Ising model on the 1/5-depleted square lattice, with J₁, J₁′, J₂ and J₃′

The infinite 1/5-depleted square lattice consists of the integer points (x, y) with x + 2y not divisible by 5, with metric R² = x² + y². Each site has a spin σ = ±1, and H = Σ J σᵢσⱼ, counting each pair once, with couplings labelled by symmetry class.

class | R² | example | pairs per site
1 | 1 | (1,0) to (2,0) | 1
1′ | 1 | (0,1) to (1,1) | 1/2
2 | 2 | (1,0) to (0,1), ends share no class-1 neighbours | 1
3′ | 4 | (−1,0) to (1,0), no site at its midpoint | 1/2

Bound the ground-state energy per site, E₀, for (J₁, J₁′, J₂, J₃′) = (−5, −2, 3, 1), (3, 1, 1, 2) and (−3, −3, 2, 2).

With spatial averages C = ⟨σᵢσⱼ⟩, the energy per site is E = J₁C₁ + (1/2)J₁′C₁′ + J₂C₂ + (1/2)J₃′C₃′. An inequality that holds in every state of a small cluster can be averaged over all the cluster's symmetry images. That makes it a linear constraint on these moments in any configuration, periodic or not. Below, a, b, c, … are the values on a cluster's sites, in order, and brackets give the classes of their pairs. Each step adds a constraint that the last optimum violates, and minimizes E again. The steps were picked from a wider search, with the final certificate known.

For (−5, −2, 3, 1), E = −5C₁ − C₁′ + 3C₂ + (1/2)C₃′. Term by term, E ≥ −19/2 at the moments (C₁, C₁′, C₂, C₃′) = (1, 1, −1, −1).
On the right triangle a (1,0), b (0,1), c (1,1) [ac in class 1; bc in 1′; ab in 2], ⟨(a+b−c)²⟩ = 3 − 2C₁ − 2C₁′ + 2C₂ ≥ 1, as the sum is odd, so L₁ = 1 − C₁ − C₁′ + C₂ ≥ 0. It was −2 at the last optimum; now linear programming gives E ≥ −15/2 at (1, −1, −1, −1).
On the right triangle a (−1,0), b (1,0), c (0,1) [ac, bc in 2; ab in 3′], (a+b+c)² ≥ 1 gives L₂ = 1 + 2C₂ + C₃′ ≥ 0. It was −2; now E ≥ −13/2 at (1, −1, −1, 1).
The certificate is E + 13/2 = L₁ + (1/2)L₂ + 4(1 − C₁) + (1 + C₂), in which no term is negative. From above, a search of periodic cells suggests σ = −1 only where 3x + y ≡ 1, 2, 8, 9 mod 10 (8-site cell). Per cell 0 of 8, 4 of 4, 8 of 8 and 0 of 4 pairs are antiparallel, which matches the optimum, so E₀ = −13/2.
Relative to the ordering energy (a uniformly random configuration’s energy minus this one’s), 13/2, the gap went 46%, 15%, 0, and dropping one constraint reopens it to 31% (L₁) or 15% (L₂). For general couplings the multipliers are −J₁′/2 on L₁, J₃′/2 on L₂, (J₁′ − 2J₁)/2 on (1 − C₁) and (J₁′ + 2J₂ − 2J₃′)/2 on (1 + C₂). Varying J₁′ alone, the proof holds for −4 ≤ J₁′ ≤ 0. Below −4 the structure is beaten by σ = −1 only where 2x − y ≡ 1, 2, 3, 4 mod 10 (8-site cell), with moments (1, 0, 0, −1).

For (3, 1, 1, 2), E = 3C₁ + (1/2)C₁′ + C₂ + C₃′. With L₁ and L₂, E ≥ −9/2 at (−1, −1, 0, −1).
On the sites of L₁, (a+b+c)² ≥ 1 gives L₃ = 1 + C₁ + C₁′ + C₂ ≥ 0. It was −1; now E ≥ −4 at (−1, 0, 0, −1).
The certificate is E + 4 = (1/4)L₂ + (1/2)L₃ + (5/2)(1 + C₁) + (3/4)(1 + C₃′). Take σ = −1 only where 2x − y ≡ 1, 4, 7, 8 mod 10 (8-site cell). Per cell 8 of 8, 2 of 4, 4 of 8 and 4 of 4 pairs are antiparallel, which matches the optimum, so E₀ = −4.
Relative to the ordering energy, 4, the gap went 13%, 0, and dropping one constraint reopens it to 13% (L₂) or 13% (L₃). The simpler choice of σ = −1 only where 2x − y ≡ 2, 3 mod 5 (4-site cell) has moments (−1, 1, −1, 1), so the certificate's nonzero term is 1 + C₃′ = 2, and it lies (3/4)·2 = 3/2 above the lower bound.

For (−3, −3, 2, 2), E = −3C₁ − (3/2)C₁′ + 2C₂ + C₃′. With L₁ to L₃, E ≥ −4 at (1, 0, 0, −1).
The certificate is E + 4 = (3/2)L₁ + (1/4)L₂ + (3/2)(1 − C₁) + (3/4)(1 + C₃′). Take σ = −1 only where 2x − y ≡ 1, 2, 3, 4 mod 10 (8-site cell). Per cell 0 of 8, 2 of 4, 4 of 8 and 4 of 4 pairs are antiparallel, which matches the optimum, so E₀ = −4.
Relative to the ordering energy, 4, dropping one constraint reopens the gap to 38% (L₁) or 13% (L₂). As C₁′ = −L₁ + (1/2)L₂ + (1 − C₁) − (1/2)(1 + C₃′), any configuration within ε of E₀ has −(2/3)ε ≤ C₁′ ≤ 2ε.

The searches whose results were kept took 0.4 s.